Inner projections for two particles in a two-dimensional trap, with van der Waals repulsion

Two particles in ℝ² have H = ½(p₁² + p₂² + r₁² + r₂²) + V in oscillator units, with V = 1000/r⁶ at distance r. E is the lowest level with relative angular momentum 4 (as for bosons) and an unexcited centre of mass.

Bounds are rounded outwards (lower ones down, upper ones up). Gaps come from the printed numbers.

Write the state as f(r) times the free r⁴ exp(−r²/4). On f, H = 6 + K + V, and means ⟨…⟩ have the weight r⁹ exp(−r²/2). Here Krᵏ = k rᵏ − k(k + 8) rᵏ⁻², so Kr = −9/r + r and Kr² = −20 + 2r². Its levels are 0, 2, 4, … ⟨Krᵏ⟩ = 0 and ⟨r⟩ = μ = (315/128)√(π/2) ≈ 3.084328 give ⟨r⁻¹⟩ = (1/9)μ, ⟨r²⟩ = 10, ⟨r³⟩ = 11μ, ⟨r⁴⟩ = 120, ⟨r⁵⟩ = 143μ, ⟨r⁶⟩ = 1680, ⟨r⁷⟩ = 2145μ, ⟨r⁸⟩ = 26880, ⟨r⁹⟩ = 36465μ and ⟨r¹⁰⟩ = 483840.

Schwarz's inequality gives V ≥ |g⟩⟨g|/⟨g²/V⟩ for any g. Choosing g = (K − ε)f makes this weaker repulsion solvable: it lifts as many of K's levels above ε as the quadratic form G = ⟨fg⟩ + ⟨g²/V⟩ has negative directions. Try f = 1, with Kf = 0 and 1/V = r⁶/1000:
⟨r⁶f²⟩ = ⟨r⁶⟩ = 1680.
So G = (42/25)ε² − ε, negative from 0 to 0.595. Hence E − 6 ≥ 0.595.

At ε = 1.149, one level must be lifted:
f = 1 − 0.49r − 0.017r²
g = 4.41/r − 0.809 + 0.07301r − 0.014467r²
⟨fg⟩ ≈ ⟨4.41/r − 2.9699 + 0.39445r − 0.0364889r² + 0.00584766r³ + 0.000245939r⁴⟩ ≈ −0.37895
⟨g²/V⟩ ≈ ⟨0.0194481r⁴ − 0.00713538r⁵ + 0.00129843r⁶ − 0.000245729r⁷ + 0.0000287381r⁸ − 2.11247×10⁻⁶r⁹ + 2.09294×10⁻⁷r¹⁰⟩ ≈ 0.37845.
G ≈ −0.00050 < 0, so E − 6 ≥ 1.149. Bazley's projection on 1, 2, 4, 8 and 16 of K's eigenfunctions gives 0.595, 1.073, 1.1668, 1.1725 and 1.175327.

Building f from the first n of 1, r, r², …, with Rayleigh–Ritz in the same, encloses E − 6. Gaps are relative to V's shift of this level, about 1.18.
n | lower | upper | gap | time
2 | 1.14 | 1.39 | 21% | 8 ms
3 | 1.149 | 1.196 | 4.0% | 10 ms
4 | 1.164 | 1.181 | 1.4% | 10 ms
6 | 1.1746 | 1.1766 | 0.17% | 20 ms
8 | 1.17502 | 1.17582 | 0.068% | 30 ms
12 | 1.175374 | 1.175436 | 0.0053% | 60 ms
16 | 1.1753996 | 1.1754063 | 0.00057% | 0.096 s
24 | 1.17540269 | 1.17540280 | 9.3×10⁻⁶% | 0.23 s
So 7.17540269 ≤ E ≤ 7.17540280.